Effective mass along ∇x from the ground state's density, in a base-centred orthorhombic lattice with space group Cmcm

In the infinite continuum, H = −∇² + (∇²√ρ)/√ρ has ground state √ρ, where

ρ = 1 − 0.8 C₁ + 0.4 C₂
C₁ = cos x sin y sin z
C₂ = cos x cos y cos 2z

The coordinates are the phases of the reciprocal basis vectors, in which ∇² = ∂x² + 1.5∂y² + 0.5∂z². For small k along ∇x the lowest band is φ|k|². Bound φ = m/m*, which is also a mean-field condensate's superfluid fraction at this density.

Bounds are rounded outwards (lower ones down, upper ones up). Percentages come from the printed numbers.

For periodic u, the state √ρ exp(iκ(x + u)) has energy κ²J, where J = ⟨ρ|∇(x + u)|²⟩ is a mean over the cell. The best u is exact to order κ², so φ = min J. Subdividing the cell proves 0.1 ≤ ρ ≤ 1.9, so φ ≥ 0.1. By Cauchy–Schwarz, any conserved current also gives a lower bound. A uniform one gives φ ≥ 1/⟨1/ρ⟩ ≥ 0.85, and straight streamlines (Leggett) the mean of each line's harmonic mean, φ ≥ 0.88. At fixed x, ρ averages to 1, so no u(x) improves on φ ≤ 1.

Any u has a residual r = ∇·ρ∇(x + u), and correcting it would lower J by exactly ⟨r (−∇·ρ∇)⁻¹ r⟩. Replacing ρ there by its extremes puts the minimum between J − R/0.1 and J − R/1.9, where R = ⟨r (−∇²)⁻¹ r⟩. These ten waves are needed, with −∇²f = tf:

wave | t | mean square
f₁ = sin x sin y sin z | 3 | 1/8
f₂ = sin x cos y cos 2z | 4.5 | 1/8
f₃ = sin 2x | 4 | 1/2
f₄ = sin 2x cos 2z | 6 | 1/4
f₅ = sin 2x cos 2y | 10 | 1/4
f₆ = sin 2x sin 2y sin z | 10.5 | 1/8
f₇ = sin 2x cos 2y cos 2z | 12 | 1/8
f₈ = sin 2x cos 4z | 12 | 1/4
f₉ = sin 2x sin 2y sin 3z | 14.5 | 1/8
f₁₀ = sin 2x cos 2y cos 4z | 18 | 1/8

∇x·∇C₁ = −f₁ and ∇x·∇C₂ = −f₂. So u = 0 has r = 0.8 f₁ − 0.4 f₂ and R = 0.8²×(1/8)/3 + 0.4²×(1/8)/4.5 ≈ 0.03111, giving 0.688 ≤ φ ≤ 0.984, which gains nothing from below. Next vary u in f₁ and f₂.

−∇·(C₁∇f₁) = (1/4) f₃ − (3/8) f₄ − (5/8) f₅ + (3/4) f₇
−∇·(C₂∇f₁) = −(9/16) f₆ + (13/16) f₉
−∇·(C₁∇f₂) = −(3/4) f₆ + f₉
−∇·(C₂∇f₂) = (1/4) f₃ + (5/8) f₅ + (3/4) f₈ + (9/8) f₁₀

With coefficients c₁ and c₂, J = 1 − 0.2 c₁ + 0.1 c₂ + 0.375 c₁² + 0.5625 c₂². Near its minimum, u = 0.27 f₁ − 0.09 f₂ has J ≈ 0.9689 and
r = −0.01 f₁ + 0.005 f₂ + 0.063 f₃ − 0.081 f₄ − 0.1125 f₅ + 0.11475 f₆ + 0.162 f₇ + 0.027 f₈ − 0.15975 f₉ + 0.0405 f₁₀.
Then R ≈ 0.00177 (its largest parts being 28% from f₃, 18% from f₅ and 15% from f₇), so 0.951 ≤ φ ≤ 0.968. The best u has the symmetry of ∇x·∇ρ, and all such waves up to a cutoff give:

symmetrized waves in u | J ≤ | φ ≥ | φ ≤ | width/(1 − φ) | time
4 with t ≤ 4.5 | 0.969 | 0.955 | 0.968 | 39% | 5 ms
10 with t ≤ 10.5 | 0.9677 | 0.9609 | 0.9673 | 19% | 1 ms
23 with t ≤ 18 | 0.96681 | 0.96597 | 0.96676 | 2.4% | 1 ms
51 with t ≤ 30.5 | 0.96669 | 0.96653 | 0.96669 | 0.48% | 6 ms
115 with t ≤ 52.5 | 0.966665 | 0.966642 | 0.966664 | 0.066% | 3 ms
255 with t ≤ 90 | 0.9666607 | 0.9666582 | 0.9666605 | 0.0069% | 28 ms
544 with t ≤ 150 | 0.96666014 | 0.96665998 | 0.96666013 | 0.00045% | 74 ms

So 1.03448975 ≤ m*/m ≤ 1.03448992. Second order in ρ − 1 gives 1 − 0.03111, which is provably too high, by about 6.7% of 1 − φ. Along ∇y, φ lies in [0.9485, 0.9486], so that direction is heavier. Along ∇z, φ lies in [0.9761, 0.9762], so that direction is lighter.

Changing the modulation gives:

ρ | second order | certified φ
1 − 0.4 C₁ + 0.2 C₂ | 0.9922 | [0.9921, 0.9922]
1 + 0.4 C₂ | 0.9956 | [0.9955, 0.9956]
1 − 0.8 C₁ | 0.9733 | [0.9716, 0.9717]